Ising network of seven spins with a mode that reaches two spins

With Pauli matrices X, Y, Z, and no cut-off on the quanta, whose energy is the unit,
H = h + a†a + gV(a + a†), g = 0.5,
h = X₁ + X₂ + X₃ + X₄ + X₅ + X₆ + X₇ + 0.25(Z₁Z₂ + Z₂Z₃ + Z₂Z₇ + Z₃Z₄ + Z₃Z₇ + Z₄Z₅ + Z₄Z₆),
V = Z₁ + Z₄.
Enclose the lowest energy E.

Bounds are rounded outwards (lower ones down, upper ones up). Gaps come from the printed numbers.

h has the lowest level −7.104. With |A|² = A†A, dropping |a + gV|² leaves h − 0.25V² ≥ −7.666, where
V² = 2 + 2Z₁Z₄.
The bound ignores the commutators
C = [h, V] = −2i(Y₁ + Y₄),
D = [V, C] = −4(X₁ + X₄),
C†C = 8 + 8Y₁Y₄.

Eigenstates have ⟨[H, Va]⟩ = ⟨(C − V)a − gV²⟩ = 0. Adding cg times this and its adjoint turns the square into |a + g(1 − c)V − gcC|², and leaves h − g²[(1 + c²)V² − c(1 − c)D + c²C†C]. Its lowest level, a lower bound on E for any c, is at least −7.472 at c = 0.15, −7.448 at 0.2, −7.444 at 0.25, −7.461 at 0.3 and −7.560 at 0.4 (near the best of eleven values tried, 50 ms in all). For c = 0.25 the operator is
h − 0.265625V² + 0.046875D − 0.015625C†C = −0.65625 + 0.8125(X₁ + X₄) + X₂ + X₃ + X₅ + X₆ + X₇ + 0.25(Z₁Z₂ + Z₂Z₃ + Z₂Z₇ + Z₃Z₄ + Z₃Z₇ + Z₄Z₅ + Z₄Z₆) − 0.125Y₁Y₄ − 0.53125Z₁Z₄.

The adiabatic bound works with the coordinate q = (a + a†)/2 instead. The zero-point energy of an oscillator of frequency κ gives a†a ≥ (1 − κ²)q² − (1 − κ)/2, and what is left can be minimized at each q. The lowest level of h + qV is concave in q, so it lies above its chords, and its slope is at most 2 in size. At q = 0, ±0.2, …, ±1.2 it is at least −7.105, −7.146, −7.264, −7.447, −7.681, −7.953, −8.253. With κ = 0.45 the worst piece is −6.745 − 1.17q + 0.7975q² − 0.275, at q ≈ 0.734, so E ≥ −7.450. A finer and wider grid gives −7.446 at κ = 0.45, and a coherent state at q = 0.25 gives E ≤ −7.105.

Ritz gives −7.271 with 1 quantum, −7.311 with 2 and −7.32478 with 4. From below, E ≥ x if every 128×128 pivot Fₙ = h + n − x − (n + 1)g²VFₙ₊₁⁻¹V is positive, where a completed square shows Fₙ ≥ n/2 for large n. With that and Ritz at 17 quanta, E is in [−7.3252769, −7.3252768] (0.3 s). Relative to the shift from h's level (≈ 0.221) the gaps are 154% (square), 54% (commutator) and 55% (adiabatic).

uncertified means | h | V² | D | C†C
lowest level at c = 0 | −7.04 | 2.49 | 7.63 | 6.13
at c = 0.25 | −7.04 | 2.50 | 7.59 | 6.15
Ritz state, with ⟨a†a⟩ ≈ 0.17 | −6.91 | 2.41 | 7.07 | 7.82

As g varies, with the lower bounds on the left:
g | square | commutator (c) | adiabatic (κ) | E | coherent state
0.125 | −7.136 | −7.123 (0.2) | −7.125 (0.96) | [−7.116, −7.115] | −7.104
0.25 | −7.233 | −7.179 (0.2) | −7.180 (0.85) | [−7.150, −7.149] | −7.104
0.375 | −7.405 | −7.281 (0.25) | −7.272 (0.7) | [−7.214, −7.213] | −7.104
0.5 | −7.666 | −7.444 (0.25) | −7.446 (0.45) | [−7.326, −7.325] | −7.105
0.75 | −8.529 | −8.096 (0.25) | −8.303 (0.15) | [−7.924, −7.923] | −7.834
1 | −9.946 | −9.564 (0.1) | −9.884 (0.05) | [−9.417, −9.416] | −9.397